Local energies of the compass chain in a field

Each cell n ∈ ℤ has two spins ½, with Pauli matrices (Xₙ, Yₙ, Zₙ) and (X′ₙ, Y′ₙ, Z′ₙ), and

H = Σₙ [−ZₙZ′ₙ − 0.5 X′ₙXₙ₊₁ − 1.5 (Xₙ + X′ₙ)].

Bound the ground-state energy per cell, e, by Barta's inequality with Jastrow functions.

Bounds are rounded outwards (lower ones down, upper ones and ⟨H⟩ up), but a fraction's decimal after ≈ is rounded to the nearest. Gaps come from the printed bounds.

No off-diagonal element in the z basis is positive. The ground state is then nonnegative, so for any ψ > 0, e is an average of the local energy Hψ/ψ per cell over configurations, and at least its minimum. A pattern lists the sites in the order 1, 1′, 2, … and repeats.

For ψ = 1 the local energy is −4.5 on ↑↑, −2.5 on ↑↓, −3.5 on ↑↑↑↓ and −23/6 on ↑↑↑↑↑↓, and a search of all patterns finds nothing lower than −4.5.

For ψ = Πₙ u^((1/2) ZₙZ′ₙ), lowering Z′ₙ and lowering Zₙ₊₁ multiplies ψ by u^(−Zₙ − Z′ₙ₊₁); lowering Z′ₙ and raising Zₙ₊₁, by u^(−Zₙ + Z′ₙ₊₁); lowering Zₙ, by u^(−Z′ₙ); lowering Z′ₙ, by u^(−Zₙ) (with the values before the move).

pattern | local energy | at u = 9/7
↑↑ | −1 − 0.5u⁻² − 3u⁻¹ | −3.6358
↑↓ | 1 − 3u − 0.5u² | −3.6837
↑↑↑↓ | −0.5 − 1.5(u⁻¹ + u) | −3.5952
↑↑↑↑↑↓ | −2/3 − (1/6)u⁻² − 2u⁻¹ − u | −3.6088
↑↑↑↓↑↓ | −u⁻¹ − 2u − (1/6)u² | −3.6247

Each piece of the local energy depends on at most four consecutive spins, so a configuration is a path through overlapping words, and the lowest is a cycle. The table shows a few, including the lowest from a search of them all, the pattern ↑↓, so e ≥ −361/98 ≈ −3.6837.

A matrix-product state of bond dimension 4 gives e ≤ −3.623619. Each row below optimizes one factor for every product of z components of its type and of even degree. Distances count places in the order above. The factors printed above were simplified, so a row of the same type can do better. A gap is the distance to −3.623619 as a fraction of |e| ≈ 3.623619.

products | factors | e ≥ | gap | some lowest patterns | ⟨H⟩ in ψ | time
pairs, distance ≤ 1 | 2 | −3.653 | 0.81% | ↑↑, ↑↓, ↑↑↓↓ | −3.62353 | 0.01 s
pairs, distance ≤ 2 | 4 | −3.653 | 0.81% | ↑↑, ↑↓, ↑↑↓↓ | −3.62353 | 0.01 s
pairs, distance ≤ 3 | 6 | −3.653 | 0.81% | ↑↑, ↑↓, ↑↑↓↓ | −3.62353 | 0.01 s
pairs, distance ≤ 4 | 8 | −3.653 | 0.81% | ↑↑, ↑↓, ↑↑↓↓ | −3.62353 | 0.02 s
pairs, distance ≤ 5 | 10 | −3.653 | 0.81% | ↑↑, ↑↓, ↑↑↓↓ | −3.62353 | 0.09 s
pairs, distance ≤ 6 | 12 | −3.653 | 0.81% | ↑↑, ↑↓, ↑↑↓↓ | not computed | 0.4 s
degree ≤ 4, distance ≤ 3 | 8 | −3.62446 | 0.023% | ↑↑, ↑↑↑↓, ↑↑↓↓ | −3.623619 | 0.04 s
degree ≤ 4, distance ≤ 4 | 16 | −3.62446 | 0.023% | ↑↑, ↑↑↑↓, ↑↑↓↓ | −3.623619 | 0.06 s

So local energies and that state give −3.62446 ≤ e ≤ −3.623619. The lower bound comes from the optimized factors of the row “degree ≤ 4, distance ≤ 3”, by a separate certificate that is not printed. For comparison, locally translation-invariant density matrices on seven spins give e ≥ −3.623620 (0.3 s). Altogether, with those density matrices, −3.623620 ≤ e ≤ −3.623619.